Two-sided bounds on the ionization energies of H₃CCu

H₃CCu has C–Cu in that order along the threefold axis z, and one H in the yz plane. It has C–H = 1.10 Å, C–Cu = 1.90 Å and ∠HCCu = 109°. Ĥ is the Coulomb Hamiltonian of 8 electrons (30 more are frozen) in 8 orbitals: 8a₁² 5e⁴ 9a₁² of Hartree–Fock (RHF) in def2-TZVP, and the span of their 4 most occupied MP2 natural virtuals. Its rounded integrals define a finite-basis problem, not the continuum one. Energies are in eV, with totals counted from E(RHF) = −1678.520 Eh. The Fock levels are 8a₁ −13.33 (88% on Cu), 5e −12.76 (51% on Cu), 9a₁ −8.37 (61% on C), 10a₁ 9.57 (67% on Cu), 6e 26.89 and 11a₁ 39.54. Percentages are uncertified weights of orbitals on sets of like atoms and, below, of vectors in excitations i → a of the RHF determinant (only the largest are listed).

ψ is the lowest of 924 ¹A′ states (in Cs). Bound the vertical ionization energies I₁ ≤ I₂ ≤ …, counted within each symmetry, to ²A′ and ²A″ states of H₃CCu⁺ in the same orbitals, with trial spaces of up to n + 1 holes and n particles (1h, 2h1p, …) and sharp floors under higher levels. Bounds are rounded outwards. Widths are taken from the printed bounds; other table entries, intermediate steps and diagnostics use unrounded values.

As exceptions, the intervals for I + ε and comparisons between bounds come from the printed numbers. In the tables, the Ritz value θ₁ is an upper bound, and so is rounded up.

A converged Temple bound fixes ψ's energy at −1.5657. Counted from there, Ritz values θ_j are upper bounds on I_j. Let W be the Gram matrix of their residuals, with W₁₁ = σ₁². Let β_m be level m + 1, rounded down after an untimed diagonalization and proved by a Cholesky factorization, so that I_(m+1) ≥ β_m. If θ_m < β_m, the eigenvalues of the m×m matrix θ_j δ_jk − W_jk/√((β_m − θ_j)(β_m − θ_k)) are lower bounds on I₁ to I_m (Lehmann; Temple for m = 1).

²A′ has 1204 states, beginning with 91% 9a₁ hole, 86% 8a₁ hole, 94% 5e hole and 61% 9a₁² → 10a₁, and β₁ = 10.97, β₂ = 12.06 and β₃ = 17.18. The bare 9a₁ hole has θ = 8.365 + 1.566, and 23% of its variance is from 2h1p terms; its largest part is 21% 8a₁ 5e 9a₁ → 6e 11a₁. At 4h3p, θ₁ = 7.946, θ₂ = 10.977, W₁₁ = 1.496, W₂₂ = 0.8058 and |W₁₂| = 0.6251. Temple gives I₁ ≥ 7.946 − 1.496/(10.97 − 7.946) ≈ 7.45. For m = 2 the diagonal is 7.946 − 1.496/4.114 = 7.58 and 10.977 − 0.8058/1.083 = 10.23, and the coupling 0.6251/√(4.114×1.083) = 0.296, so I₁ ≥ 7.54 and I₂ ≥ 10.26.
space | size | ms | θ₁ | σ₁ | I₁ ≥ (m = 1) | I₁ ≥ (m = 2) | I₁ ≥ (m = 3) | I₂ without β₁ | I₃ without β₂
1h | 3 | 4 | 9.94 | 10.2 | −90.93 | – | −73.91 | [−30.46, 14.33] | [−3.61, 14.90]
2h1p | 39 | 2 | 8.85 | 7.89 | −20.50 | −100 | −1.20 | [0.60, 11.67] | [6.73, 12.95]
3h2p | 215 | 5 | 8.01 | 2.81 | 5.33 | −1.40 | 7.13 | [9.15, 11.11] | [10.31, 12.16]
4h3p | 602 | 24 | 7.95 | 1.22 | 7.45 | 7.54 | 7.78 | [10.84, 10.98] | [11.83, 12.09]
5h4p | 989 | 100 | 7.936 | 0.346 | 7.896 | 7.906 | 7.922 | [10.945, 10.972] | [12.044, 12.071]
6h5p | 1165 | 160 | 7.9351 | 0.0815 | 7.9328 | 7.9334 | 7.9343 | [10.9695, 10.9706] | [12.0692, 12.0700]
At 3h2p, m = 3 is 3.0 times as tight as Temple. At 3h2p, m = 2 is 3.5 times looser than Temple.

²A″ has 1148 states, beginning with 94% 5e hole, 96% 5e 9a₁ → 10a₁, 89% 5e 9a₁ → 10a₁ and 94% 5e² → 10a₁, and β₁ = 20.61, β₂ = 24.64 and β₃ = 26.23. The bare 5e hole has θ = 12.756 + 1.566, and 38% of its variance is from 2h1p terms; its largest part is 13% 5e² → 6e. At 2h1p, Temple gives I₁ ≥ 12.947 − 7.226²/(20.61 − 12.947) ≈ 6.13.
space | size | ms | θ₁ | σ₁ | I₁ ≥ (m = 1) | I₁ ≥ (m = 2) | I₁ ≥ (m = 3)
1h | 1 | 1 | 14.33 | 11.3 | −6.03 | – | –
2h1p | 29 | 3 | 12.95 | 7.23 | 6.13 | −11.97 | –
3h2p | 197 | 4 | 12.16 | 3.04 | 11.05 | 11.40 | −2.81
4h3p | 574 | 23 | 12.081 | 1.12 | 11.934 | 11.981 | 11.992
5h4p | 951 | 86 | 12.0708 | 0.368 | 12.0548 | 12.0599 | 12.0610
6h5p | 1119 | 140 | 12.0700 | 0.0592 | 12.0695 | 12.0696 | 12.0696
At 4h3p, m = 3 is 1.7 times as tight as Temple. At 3h2p, m = 3 is 13 times looser than Temple.

The best bounds, including those from β, compare with Koopmans' theorem (ε is the Fock level, as rounded) as follows, for the distinct tabulated levels enclosed to within 2 eV:
state | largest part | I | width/I | Koopmans' −ε | I + ε
1 ²A′ | 91% 9a₁ hole | [7.9343, 7.9351] | 0.010% | 8.37 | [−0.4357, −0.4349]
2 ²A′ | 86% 8a₁ hole | [10.97, 10.9706] | 0.0055% | 13.33 | [−2.3600, −2.3594]
3 ²A′ | 94% 5e hole | [12.0692, 12.0700] | 0.0066% | 12.76 | [−0.6908, −0.6900]

So 2 ²A′ lies at least 1.0986 eV below 3 ²A′, against Koopmans' order.